Relaxation rate of a birth–death process with self-repressed production

A count n = 0, 1, 2, … rises by one at rate b(n) = 0.5n + 4/(n + 6) (division + self-repressed production) and falls by one at rate d(n) = 2n + 12 min(n, 1) (decay + service). Bound the generator's gap Δ, with no cut-off on n.

Bounds are rounded outwards (lower ones down, upper ones up), and the constant B in Hardy's inequality is rounded up. Percentages come from the printed bounds.

For any observable f, the differences f(n+1) − f(n) decay under a tridiagonal matrix whose row n is −d(n), a(n) = b(n) + d(n+1), −b(n+1). Constants drop out, so its lowest level is Δ. A positive trial vector with successive ratios v(n) gives Chen's Barta-type bound Δ ≥ inf κ(n), κ = a(n) − d(n)/v(n−1) − b(n+1)v(n).
With v = 1, κ = (3n² + 39n + 134)/[2(n + 6)(n + 7)] for n ≥ 1, and runs 571/42, 11/7, 14/9, 139/90, 1.54, 101/66, …. Its infimum is the limit n → ∞, so Δ ≥ 3/2.
With v = 3, κ = (2n³ + 77n² + 699n + 1878)/[6(n + 6)(n + 7)] for n ≥ 1, and runs 481/42, 166/21, 25/3, 787/90, 9.14, 629/66, …. Its least value is at n = 1, so Δ ≥ 166/21.

From π(n+1)/π(n) = b(n)/d(n+1), the equilibrium π runs 0.951, 0.045, 0.0030, …, with median 0. Hardy's inequality gives Δ ≥ 1/(4B), where B is the largest product of a tail's probability and the resistance Σ1/(πb) between it and the median. From the unrounded π, the largest is 0.04862 × 1.577 for n ≥ 1. So Δ ≥ 1/(4 × 0.0767) ≥ 3.25.

To force κ ≥ x, take p(n) = b(n+1)v(n) from the pivots p(n) = a(n) − x − b(n)d(n)/p(n−1):
n | b | d | a | p at x = 9.5, rounded down | at 9.6, up
0 | 2/3 | 0 | 44/3 | 5.16 | 5.07
1 | 15/14 | 14 | 239/14 | 4.66 | 4.52
2 | 1.5 | 16 | 19.5 | 4.84 | 4.6
3 | 35/18 | 18 | 395/18 | 5.21 | 4.74
4 | 2.4 | 20 | 24.4 | 5.68 | 4.68
5 | 63/22 | 22 | 591/22 | 6.27 | 3.81
6 | 10/3 | 24 | 88/3 | 7.07 | −1.26
7 | 99/26 | 26 | 827/26 | – | –
As p(6) ≥ (9/5)b(7), continue with v = 9/5. Then κ(7 + j) − 9.5 ≥ (22j³ + 610j² + 4292j + 1220)/[45(j + 13)(j + 14)] ≥ 0, so Δ ≥ 9.5. The pivot −1.26 shows that a finite block has a level at or below 9.6, so Δ ≤ 9.6.

The same two tests, with x optimized:
pivots kept | tail v | Δ ≥ | Δ ≤ | width over the best upper bound | seconds
2 | 23/8 | 8.34 | 11.9 | 37% | 0.1
4 | 13/5 | 9.26 | 10.09 | 8.7% | 0.1
6 | 2 | 9.485 | 9.67 | 1.9% | 0.1
9 | 8/5 | 9.51882 | 9.534 | 0.16% | 0.1
11 | 3/2 | 9.51954 | 9.5220 | 0.026% | 0.09
13 | 10/7 | 9.51964 | 9.51999 | 0.0037% | 0.1
15 | 11/8 | 9.51966 | 9.51971 | <0.001% | 0.1

So 9.51966 ≤ Δ ≤ 9.51971, a width of under 0.001% of the upper bound. Hardy reaches 34% of that bound, and v = 3 reaches 83%. The test function n has ⟨b⟩/Var n ≈ 0.688/0.0575, about 1.26 times that bound (uncertified).